A strict-correlation bound on the ground state of two electrons hopping on 9 sites of a honeycomb lattice

A finite lattice model has two spin-polarized electrons, at most one per site. Along two unit vectors at 60°, the sites are A (2,0), B (3,0), C (1,1), D (3,1), E (4,1), F (1,2), G (2,2), H (0,3), J (2,3):

   A B
  C   D E
   F G
  H   J

The Coulomb pair energy 36/r is rounded to w = 36, 21, 18, 14, 12, 10 at squared distances r² = 1, 3, 4, 7, 9, 12. A neutralizing background, −(2/9)Σ_j w_ij, gives the rounded site energies v = A −38, B −40, C −40, D −45, E −32, F −45, G −47, H −32, J −34. With n_i counting the particles on site i, the Hamiltonian is Ĥ = T + Σ v_i n_i + W, where W is the total repulsion and T hops with amplitude −t = −10 along the bonds AB, AC, BD, CF, DE, DG, FG, FH, GJ. E₀ is its lowest eigenvalue.

Bounds are rounded outwards (lower ones down, upper ones up). Gaps come from the printed numbers.

The pair energies are
   B  C  D  E  F  G  H  J
A 36 36 21 14 21 18 14 12
B    21 36 21 18 21 12 14
C       18 12 36 21 21 14
D          36 21 36 14 21
E             14 21 10 18
F                36 36 21
G                   21 36
H                      18

Upper bounds. Without hopping, the best configuration (list of occupied sites) is DF, with repulsion 21 and site energy −90, so E₀ ≤ −69. A trial vector from diagonalizing 36 states gives E₀ ≤ −100.22, with ⟨n⟩ = A 0.05, B 0.24, C 0.24, D 0.52, E 0.12, F 0.52, G 0.18, H 0.12, J 0.02 (rounding makes them total 2.01). Gaps are relative to the 31.22 that hopping gains.

Lower bounds. For any potential u, Ĥ = (T + Σ (v_i + u_i) n_i) + (W − Σ u_i n_i). The first part describes free fermions, and is at least the sum of its lowest filled levels, which are rounded down here. The second is classical, and is at least its minimum over the 36 configurations.
1. Take u = 0. The filled levels sum to −65.94 − 55.63 = −121.57. The classical minimum is 10, at EH. So E₀ ≥ −111.57 (gap 36%).
2. Take u = −v, which leaves bare hopping. The filled levels sum to −22.64 − 14.15 = −36.79. The classical minimum is 21 − 90 = −69, at DF. So E₀ ≥ −105.79 (gap 18%).
3. Take the mean field of the trial occupations, Σ_{j≠i} w_ij ⟨n_j⟩, rounded and shifted: u = (8, 5, 5, 0, 2, 0, 16, 2, 2). The filled levels sum to −60.93 − 54.30 = −115.23. The classical minimum is 18 − 24 = −6, at AG. So E₀ ≥ −121.23 (gap 67%).
4. Maximize over u, which is Kohn–Sham theory with the strictly correlated functional, and round: u = (1, 4, 4, 7, 0, 7, 10, 0, 3). The filled levels sum to −59.30 − 50.39 = −109.69. The classical minimum is 18 − 11 = 7, at AG (tied with 9 others). So E₀ ≥ −102.69 (gap 7.9%).

Before u is rounded, mixtures of the free ground states and of the classical minima share one density, A 0.08, B 0.23, C 0.23, D 0.48, E 0.11, F 0.48, G 0.23, H 0.11, J 0.03 (uncertified; rounding makes them total 1.98). The determinant of the filled levels is itself a trial state, with energy at most −99.5. The gap of 2.47 has two sources: the trial vector lies 0.55 above step 4's sum of levels and 1.92 above its classical minimum. Eight of the vector's likeliest configurations are
configuration | repulsion W | Σu | W − Σu above its minimum | probability
DF | 21 | 14 | 0 | 0.266
BF | 18 | 11 | 0 | 0.129
CD | 18 | 11 | 0 | 0.129
DH | 14 | 7 | 0 | 0.060
EF | 14 | 7 | 0 | 0.060
DG | 36 | 17 | 12 | 0.041
FG | 36 | 17 | 12 | 0.041
BC | 21 | 8 | 6 | 0.041

Changing the hopping, with u optimized anew and each gap relative to that hopping's gain:
t | E₀ ≥, with u = 0 | E₀ ≥, best u | E₀ ≤ | gap
1 | −83.1 | −70.95 | −70.25 | 56%
2 | −85.4 | −74.10 | −72.85 | 32%
8 | −104.6 | −95.41 | −93.07 | 9.7%
10 | −111.6 | −102.69 | −100.22 | 7.9%
20 | −147.6 | −139.30 | −136.52 | 4.1%
80 | −367.5 | −359.84 | −356.76 | 1.1%